An expectation value from energy bounds for a hindered plane rotor

(a) A plane rotor has H = −d²/dθ² + V with V = −9 cos θ − (1/4) cos 2θ, on 2π-periodic functions and in units of its rotational constant. E₀ is its lowest energy. Enclose ⟨cos²θ⟩₀, the average in the eigenstate of energy E₀.
(b) As in (a), with V = −9 cos θ − cos 2θ.
(c) As in (a), with V = −9 cos θ − 4 cos 2θ.

Bounds are rounded outwards (lower ones down, upper ones up). Gaps and percentages come from the rounded numbers as printed.

(a) The ground state has no node, so work among states even in θ. With c = cos θ ∈ [−1, 1], V = −c²/2 − 9c + 1/4.

If H + λO ≥ e, then E₀ + λ⟨O⟩₀ ≥ e. With an upper bound on E₀, each sign of λ bounds ⟨O⟩₀ from one side. Here O = c². Take ψ = 1 + 4c + 3c², so that ψ′ = (−6c − 4) sin θ. Averaging over the normalized measure, ⟨cⁿ⁺²⟩/⟨cⁿ⟩ = (n + 1)/(n + 2) and odd moments vanish, so ⟨c²⟩ = 1/2, ⟨c⁴⟩ = 3/8 and ⟨c⁶⟩ = 5/16. Then
  norm = ⟨9c⁴ + 24c³ + 22c² + 8c + 1⟩ = 27/8 + 11 + 1 = 123/8
  kinetic = ⟨−36c⁴ − 48c³ + 20c² + 48c + 16⟩ = −27/2 + 10 + 16 = 25/2
  potential = ⟨−9c⁶/2 − 93c⁵ − 899c⁴/4 − 196c³ − 67c² − 7c + 1/4⟩ = −45/32 − 2697/32 − 67/2 + 1/4 = −1903/16
and E₀ ≤ (25/2 − 1903/16)/(123/8) = −1703/246 < −6.92. That decimal is used below.

For real W(θ), integrating ‖ψ′ + Wψ‖² by parts gives H = A†A + U, with A = d/dθ + W and U = V + W′ − W². As A†A ≥ 0, H ≥ inf U, and a number lies under U if the difference can be written with no negative term.

With λ = 4, V becomes 7c²/2 − 9c + 1/4. For W = sin θ,
  W′ = c and W² = 1 − c²
  U = 9c²/2 − 8c − 3/4
  U + 155/36 = 9c²/2 − 8c + 32/9 = (9/2)(c − 8/9)² ≥ 0
so H + 4O ≥ −155/36 > −4.306. Hence ⟨O⟩₀ ≥ (−155/36 + 6.92)/4 = 2353/3600 > 0.653.

With λ = −8, V becomes −17c²/2 − 9c + 1/4. For W = (17/5) sin θ,
  W′ = 17c/5 and W² = 289/25 − 289c²/25
  U = 153c²/50 − 28c/5 − 1131/100
  U + 111/8 = 153c²/50 − 28c/5 + 513/200 = (153/50)(c − 140/153)² + 89/30600 ≥ 0
so H − 8O ≥ −111/8 = −13.875. Hence ⟨O⟩₀ ≤ (−111/8 + 6.92)/(−8) = 1391/1600 < 0.870.

So 0.653 ≤ ⟨cos²θ⟩₀ ≤ 0.870, a gap of 99% of the observable's standard deviation (0.220). Numerically (uncertified) ⟨cos²θ⟩₀ ≈ 0.8093. On the same scale the lower bound misses it by 71%, and the upper by 28%.

(b) With c = cos θ ∈ [−1, 1], V = −2c² − 9c + 1.

Take ψ = 1 + 6c + 6c², so that ψ′ = (−12c − 6) sin θ. Averaging over the normalized measure, ⟨cⁿ⁺²⟩/⟨cⁿ⟩ = (n + 1)/(n + 2) and odd moments vanish, so ⟨c²⟩ = 1/2, ⟨c⁴⟩ = 3/8 and ⟨c⁶⟩ = 5/16. Then
  norm = ⟨36c⁴ + 72c³ + 48c² + 12c + 1⟩ = 27/2 + 24 + 1 = 77/2
  kinetic = ⟨−144c⁴ − 144c³ + 108c² + 144c + 36⟩ = −54 + 54 + 36 = 36
  potential = ⟨−72c⁶ − 468c⁵ − 708c⁴ − 384c³ − 62c² + 3c + 1⟩ = −45/2 − 531/2 − 31 + 1 = −318
and E₀ ≤ (36 − 318)/(77/2) = −564/77 < −7.324.

With λ = 4, V becomes 2c² − 9c + 1. For W = (23/10 − 69c/100) sin θ,
  W′ = −69c²/50 + 23c/10 + 69/100 and W² = −4761c⁴/10000 + 1587c³/500 − 48139c²/10000 − 1587c/500 + 529/100
  U = 4761c⁴/10000 − 1587c³/500 + 54339c²/10000 − 1763c/500 − 18/5
  U + 439/100 = (1 − c)[(c − 2/3)²(14336/9375 − 4761c/10000) + (80089/150000)(c − 386/849)²] ≥ 0
so H + 4O ≥ −439/100 = −4.39. Hence ⟨O⟩₀ ≥ (−439/100 + 564/77)/4 = 22597/30800 > 0.733.

With λ = −10, V becomes −12c² − 9c + 1. For W = (23/6) sin θ,
  W′ = 23c/6 and W² = 529/36 − 529c²/36
  U = 97c²/36 − 31c/6 − 493/36
  U + 28235/1746 = 97c²/36 − 31c/6 + 961/388 = (97/36)(c − 93/97)² ≥ 0
so H − 10O ≥ −28235/1746 > −16.172. Hence ⟨O⟩₀ ≤ (−28235/1746 + 564/77)/(−10) < 0.885.

So 0.733 ≤ ⟨cos²θ⟩₀ ≤ 0.885, a gap of 73% of the observable's standard deviation (0.207). Numerically (uncertified) ⟨cos²θ⟩₀ ≈ 0.8249. On the same scale the lower bound misses it by 44%, and the upper by 29%.

(c) With c = cos θ ∈ [−1, 1], V = −8c² − 9c + 4.

Take ψ = 1 + 13c + 14c², so that ψ′ = (−28c − 13) sin θ. Averaging over the normalized measure, ⟨cⁿ⁺²⟩/⟨cⁿ⟩ = (n + 1)/(n + 2) and odd moments vanish, so ⟨c²⟩ = 1/2, ⟨c⁴⟩ = 3/8 and ⟨c⁶⟩ = 5/16. Then
  norm = ⟨196c⁴ + 364c³ + 197c² + 26c + 1⟩ = 147/2 + 197/2 + 1 = 173
  kinetic = ⟨−784c⁴ − 728c³ + 615c² + 728c + 169⟩ = −294 + 615/2 + 169 = 365/2
  potential = ⟨−1568c⁶ − 4676c⁵ − 4068c⁴ − 525c³ + 546c² + 95c + 4⟩ = −490 − 3051/2 + 273 + 4 = −3477/2
and E₀ ≤ (365/2 − 3477/2)/173 = −1556/173 < −8.99. That decimal is used below.

With λ = 7, V becomes −c² − 9c + 4. For W = (8/3 − 13c/30) sin θ,
  W′ = −13c²/15 + 8c/3 + 13/30 and W² = −169c⁴/900 + 104c³/45 − 2077c²/300 − 104c/45 + 64/9
  U = 169c⁴/900 − 104c³/45 + 1517c²/300 − 181c/45 − 241/90
  U + 113/30 = (1 − c)[(c − 2/3)²(73807/175500 − 169c/900) + (14161/9750)(c − 844/1071)²] ≥ 0
so H + 7O ≥ −113/30 > −3.767. Hence ⟨O⟩₀ ≥ (−113/30 + 8.99)/7 = 1567/2100 > 0.746.

With λ = −16, V becomes −24c² − 9c + 4. For W = (51/10) sin θ,
  W′ = 51c/10 and W² = 2601/100 − 2601c²/100
  U = 201c²/100 − 39c/10 − 2201/100
  U + 11951/500 = 201c²/100 − 39c/10 + 473/250 = (201/100)(c − 65/67)² + 7/33500 ≥ 0
so H − 16O ≥ −11951/500 = −23.902. Hence ⟨O⟩₀ ≤ (−11951/500 + 8.99)/(−16) = 233/250 = 0.932.

So 0.746 ≤ ⟨cos²θ⟩₀ ≤ 0.932, a gap of 111% of the observable's standard deviation (0.168). Numerically (uncertified) ⟨cos²θ⟩₀ ≈ 0.8645. On the same scale the lower bound misses it by 71%, and the upper by 40%.